6 repelling beads joined by 9 springs

Classical beads a to f move in three dimensions. Each of the springs ab, ad, ae, bc, be, cd, ce, de, ef has the energy r²/2, and each of the 15 pairs of beads adds 1/r, r being their distance. Springs can cross. Enclose the lowest energy E₀.

Bounds are rounded outwards (lower ones down, upper ones up), the best c down, and energies in other dimensions up. Gaps come from the printed bounds.

For any w > 0, 1/r ≥ m(w) − wr²/2 with m = (3/2)w^(1/3), and equality at w = 1/r³. Giving each pair a weight w leaves Σ m(w) plus a quadratic form in the positions, with the matrix Ω = L − L(w), where L is the springs' graph Laplacian and L(w) that of the weights. So Ω ⪰ 0 proves E₀ ≥ Σ m(w).

Equal weights. The degrees are 3, 3, 3, 3, 5, 1, and det(λ − L) = λ(λ − 1)(λ − 3)²(λ − 5)(λ − 6). Its lowest nonzero root, 1, must cover the eigenvalue 6w of L(w), so w = 0.1666 (rounded down) and E₀ ≥ 12.38.

Paths. There are 9, 6 pairs at graph distances D = 1, 2. Try w = c/D³. By Cauchy–Schwarz a pair's r² is at most D times the sum of r² along a shortest path, so it loads each spring there by c/D², shared equally among such paths. The loads, divided by c, are
ef: 1 + 4/4 = 2
ae be ce de: 1 + (4/3)/4 = 1.3333
ab ad bc cd: 1 + (2/3)/4 = 1.1667
Loads up to 1 keep Ω ⪰ 0, so c ≈ 0.5000. The unrounded c gives m ≈ 1.1906, 0.5953 and E₀ ≥ 14.28. Testing Ω directly allows c = 0.6153, for 15.30.

Free weights. E is convex in the Gram matrix of the beads, so its minimum in 5 dimensions is easy to find, and its unrounded distances give the best w, here rounded down.
pairs | D | r | w | m
ab ad bc cd | 1 | 1.080 | 0.794 | 1.38899
ae be ce de | 1 | 1.095 | 0.761 | 1.36947
ef | 1 | 1.322 | 0.433 | 1.13480
ac bd | 2 | 1.527 | 0.28 | 0.98132
af bf cf df | 2 | 2.241 | 0.0888 | 0.66921
Ω has the diagonal 0.282, 0.282, 0.282, 0.282, 1.523, 0.212, and exact elimination finds only the positive pivots 0.282, 0.132, 0.004, 0.004, 0.002. So E₀ ≥ 16.8081. Weights of 14 digits (<0.01 s) give 16.812257, and with the best of 150 descents in 3D,
16.812257 ≤ E₀ ≤ 16.812258.

Relative to the upper bound, the gap is 26% with equal weights, 15% with paths, 9.0% with the best c and under 0.0001% with free weights. The relaxed optimum spans 3 dimensions (numerically), with Σx² = 3.66, 1.17, 1.17 along its principal axes. The best energies found in 1D (20.5720) and in 2D (17.4808) obey the same bound.